Proving Temple's hypothesis for ¹Σ⁺, ³Σ⁺ and ³Π in CH⁵⁺ at R = 0.25 bohr

Two electrons move in the continuum around fixed nuclei: C and H are a distance R apart, where R = 0.25. In atomic units Ĥ = h₁ + h₂ + 1/r₁₂, with h = −∇²/2 − 6/r_C − 1/r_H. Energies omit the nuclear repulsion, 6/0.25 = 24. The point group is C∞v, of whose rotations about the z axis only multiples of 45° are used to sort the states. In each of the sectors ¹Σ⁺ (totally symmetric), ³Σ⁺ and ³Π (transforming like x), the levels are E₀ ≤ E₁ ≤ …, with each multiplet counted once. How much repulsion must a bound on E₁ keep for Temple's inequality to bound E₀?

Bounds are rounded outwards (lower ones and ρ down, upper ones up). Gaps and widths come from the printed numbers, and the gaps are rounded up.

For a normalized ψ of K symmetrized correlated Gaussians, λ = ⟨Ĥ⟩ is an upper bound and r = (Ĥ − λ)ψ is the residual. If λ < ρ ≤ E₁, then (Ĥ − E₀)(Ĥ − ρ) ≥ 0, which gives Temple's E₀ ≥ λ − ‖r‖²/(ρ − λ). Even with half its kinetic energy, h is certified to stay above −41. So with T the electrons' kinetic energy and any s > 0, Ĥ + c ≥ (T + s)/2 for c = 82 + s/2. Dividing the product by Ĥ + c discounts the residual's short wavelengths, and gives the weighted bound E₀ ≥ λ − μ(ρ + c)/(ρ − λ) for a certified μ ≥ 2⟨r|(T + s)⁻¹|r⟩. Both norms are rounded up far enough to cover the rounding of λ.

The states of h below −1.31 are counted by the eigenvalues above 1 of its Birman–Schwinger kernel. Expanding that in 1300 Sturmians, with a bound on the rest, shows that eigenvalue number 31 is at most 0.873, so there are only 30: 10×σ + 6×π + 3×δ + φ. Gaussian orbitals |i⟩ approximate those, and 5×σ + 3×π + δ more, marked °, allow for correlation. Bounds on their residuals prove h ≥ Σ eᵢ|i⟩⟨i| − 1.31(1 − P), where P projects on all 43. These are the main ones used below, with their radius about the centre of charge, their mean inverse distance from each kind of centre (which shows where they sit) and their e:

orbital | √⟨r²⟩ | ⟨1/r_C⟩ | ⟨1/r_H⟩ | e
1σ | 0.276 | 6.17 | 3.75 | −21.625
2σ | 0.763 | 1.84 | 2.08 | −6.373
1π | 0.800 | 1.70 | 1.59 | −6.000
3σ | 0.977 | 1.63 | 1.30 | −5.738
4σ | 1.9 | 0.80 | 0.87 | −2.792
2π | 1.6 | 0.78 | 0.79 | −2.729
3π | 1.9 | 0.76 | 0.73 | −2.686
6σ | 2.1 | 0.74 | 0.64 | −2.605
7σ | 3.4 | 0.45 | 0.47 | −1.560
4π | 3.2 | 0.44 | 0.44 | −1.534
6π | 3.5 | 0.43 | 0.42 | −1.516
10σ | 3.7 | 0.42 | 0.38 | −1.482
11σ° | 1.9 | 1.29 | 1.44 | −0.287
7π° | 1.9 | 1.29 | 1.19 | −0.248
12σ° | 1.8 | 1.62 | 1.36 | −0.006
15σ° | 0.40 | 10.98 | 3.54 | 19.080

Without repulsion a configuration has its bare energy, the sum of its e. A state with an electron outside P is only known to lie above −21.625 − 1.31 = −22.935, a ceiling on every bound from these orbitals. Bazley's projection restores part of the repulsion: by Cauchy–Schwarz, 1/r₁₂ is at least the operator that is (Q r₁₂ Q)⁻¹ on a set Q of configurations and 0 elsewhere, so that replacement lowers every level. A bound is set either by an eigenvalue of the matrix inside Q or by something left outside. Q starts from the lowest two configurations. Each later step adds the lowest one outside if that holds the bound down, and otherwise the one that gains most at that step. The first few give a certificate: with their bare energies D on a diagonal and a rounded matrix M ≥ Q r₁₂ Q, completing squares in D + M⁻¹ − x leaves as many negative ones as there are eigenvalues below x. That is done with the exact M⁻¹ and shown rounded, without terms under 0.0005, and rounding M and x can leave it a little below the table's row for the same configurations. The conclusions use each table's last row, and not these short certificates. Each table also shows how far below λ the two bounds on E₀ fall with that ρ, rounded up.

¹Σ⁺ has 15·16/2 (σ⊗σ) + 9·10/2 (π⊗π) + 4·5/2 (δ⊗δ) + 1·2/2 (φ⊗φ) = 176 configurations. With K = 128 (6.1 s), λ = −39.4999668, ‖r‖² = 6.89, s = 20, c = 92 and μ = 6.49×10⁻⁶.

added to Q | its bare energy | ρ set by | ρ | ρ − λ | Temple gap | weighted gap
nothing |  | 1σ 2σ | −27.998 | 11.5019668 | 0.600 | 0.0000362
(1σ)² | −21.625 − 21.625 = −43.250 | 1σ 2σ | −27.998 | 11.5019668 | 0.600 | 0.0000362
1σ 2σ | −21.625 − 6.373 = −27.998 | 1σ 3σ | −27.363 | 12.1369668 | 0.568 | 0.0000346
1σ 3σ | −21.625 − 5.738 = −27.363 | Q's matrix | −26.600 | 12.8999668 | 0.535 | 0.0000330
1σ 4σ | −21.625 − 2.792 = −24.417 | Q's matrix | −26.546 | 12.9539668 | 0.532 | 0.0000328
1σ 11σ° | −21.625 − 0.287 = −21.912 | Q's matrix | −26.509 | 12.9909668 | 0.531 | 0.0000328
1σ 7σ | −21.625 − 1.560 = −23.185 | Q's matrix | −26.468 | 13.0319668 | 0.529 | 0.0000327
all 176 |  | Q's matrix | −26.312 | 13.1879668 | 0.523 | 0.0000324

Dropping the repulsion already gives ρ > λ. For the first three, with x = −26.602:

rows of M | rows of M⁻¹, to four decimals | diagonal of D + M⁻¹ − x
0.350  −0.034  −0.096 | 2.9510  0.1211  0.2994 | −13.6970
−0.034  0.717  0.045 | 0.1211  1.4039  −0.0555 | 0.0079
−0.096  0.045  0.928 | 0.2994  −0.0555  1.1113 | 0.3503

The quadratic form is about −13.697(v₁ − 0.009v₂ − 0.022v₃)² + 0.357(v₃ − 0.148v₂)² + 0.0012v₂². Outside Q nothing is below 1σ 4σ at −24.417, so E₁ ≥ −26.602, against the table's −26.600.

³Σ⁺ has 15·14/2 (σ⊗σ) + 9·8/2 (π⊗π) + 4·3/2 (δ⊗δ) = 147 configurations. With K = 256 (18 s), λ = −26.50855, ‖r‖² = 5.01, s = 20, c = 92 and μ = 1.89×10⁻⁵.

added to Q | its bare energy | ρ set by | ρ | ρ − λ | Temple gap | weighted gap
nothing |  | 1σ 3σ | −27.363 | −0.85445 | no bound | no bound
1σ 2σ | −21.625 − 6.373 = −27.998 | Q's matrix | −26.703 | −0.19445 | no bound | no bound
1σ 3σ | −21.625 − 5.738 = −27.363 | Q's matrix | −26.297 | 0.21155 | 23.7 | 0.00587
1σ 6σ | −21.625 − 2.605 = −24.230 | Q's matrix | −26.264 | 0.24455 | 20.5 | 0.00509
1σ 12σ° | −21.625 − 0.006 = −21.631 | Q's matrix | −26.239 | 0.26955 | 18.6 | 0.00462
1σ 10σ | −21.625 − 1.482 = −23.107 | Q's matrix | −26.215 | 0.29355 | 17.1 | 0.00424
1σ 15σ° | −21.625 + 19.080 = −2.545 | Q's matrix | −26.203 | 0.30555 | 16.4 | 0.00407
all 147 |  | Q's matrix | −26.158 | 0.35055 | 14.3 | 0.00355

In this order it takes two configurations to lift ρ above λ. For the first three, with x = −26.265:

rows of M | rows of M⁻¹, to four decimals | diagonal of D + M⁻¹ − x
0.773  −0.036  −0.003 | 1.2961  0.0518  0.0087 | −0.4369
−0.036  0.945  −0.265 | 0.0518  1.1008  0.1447 | 0.0028
−0.003  −0.265  2.017 | 0.0087  0.1447  0.5148 | 2.5498

The quadratic form is about 2.550(v₃ + 0.003v₁ + 0.057v₂)² − 0.437(v₁ − 0.117v₂)² + 0.0006v₂². Outside Q nothing is below 1σ 4σ at −24.417, so E₁ ≥ −26.265, against the table's −26.264.

³Π has 15·9 (σ⊗π) + 9·4 (π⊗δ) + 4·1 (δ⊗φ) = 175 configurations. With K = 128 (10 s), λ = −26.17837, ‖r‖² = 5.59, s = 20, c = 92 and μ = 3.89×10⁻⁵. This ψ also reaches ³Φ, which Bazley's bound puts above −22.935.

added to Q | its bare energy | ρ set by | ρ | ρ − λ | Temple gap | weighted gap
nothing |  | 1σ 2π | −24.354 | 1.82437 | 3.07 | 0.00145
1σ 1π | −21.625 − 6.000 = −27.625 | 1σ 2π | −24.354 | 1.82437 | 3.07 | 0.00145
1σ 2π | −21.625 − 2.729 = −24.354 | 1σ 3π | −24.311 | 1.86737 | 3.00 | 0.00142
1σ 3π | −21.625 − 2.686 = −24.311 | Q's matrix | −23.735 | 2.44337 | 2.29 | 0.00109
1σ 7π° | −21.625 − 0.248 = −21.873 | Q's matrix | −23.712 | 2.46637 | 2.27 | 0.00108
1σ 6π | −21.625 − 1.516 = −23.141 | Q's matrix | −23.696 | 2.48237 | 2.26 | 0.00108
1σ 4π | −21.625 − 1.534 = −23.159 | Q's matrix | −23.675 | 2.50337 | 2.24 | 0.00107
all 175 |  | Q's matrix | −23.649 | 2.52937 | 2.22 | 0.00106

Dropping the repulsion already gives ρ > λ. For the first three, with x = −23.736:

rows of M | rows of M⁻¹, to four decimals | diagonal of D + M⁻¹ − x
0.799  −0.029  −0.235 | 1.3013  0.0210  0.1665 | −2.5877
−0.029  1.521  0.035 | 0.0210  0.6581  −0.0099 | 0.0401
−0.235  0.035  1.832 | 0.1665  −0.0099  0.5674 | −0.0076

The quadratic form is about −2.588(v₁ − 0.008v₂ − 0.064v₃)² + 0.0403(v₂ − 0.212v₃)² + 0.0013v₃². Outside Q nothing is below 1σ 4π at −23.159, so E₁ ≥ −23.736, against the table's −23.735.

Below, E₀ is enclosed by λ and the smallest gap. Separate Ritz calculations bound E₁ from above. The width of E₀'s enclosure is given relative to the ionization energy (the ion's ground energy, from a separate trial function, less this level's upper bound: −21.623 + 39.499 = 17.876 for ¹Σ⁺, −21.623 + 26.508 = 4.885 for ³Σ⁺, −21.623 + 26.178 = 4.555 for ³Π).

sector | leading configurations of E₀ → E₁ (uncertified) | E₀ | width | E₁ | E₁ − E₀
¹Σ⁺ | (1σ)² (99%) → 1σ 2σ (95%) | [−39.4999992, −39.4999668] | 0.00018% | [−26.312, −26.257] | [13.187, 13.243]
³Σ⁺ | 1σ 2σ (95%) → 1σ 3σ (95%) | [−26.51210, −26.50855] | 0.073% | [−26.158, −26.144] | [0.350, 0.369]
³Π | 1σ 1π (98%) → 1σ 3π (82%) | [−26.17943, −26.17837] | 0.023% | [−23.649, −23.631] | [2.529, 2.549]

The second Ritz value of ψ's Gaussians, −25.893 in ¹Σ⁺ and −23.580 in ³Π, is above E₁ and would be a false ρ. The lowest triplet is ³Σ⁺, as the same methods give ³Π ≥ −26.17943, ³Δ ≥ −23.632 and at least −22.935 in every other sector.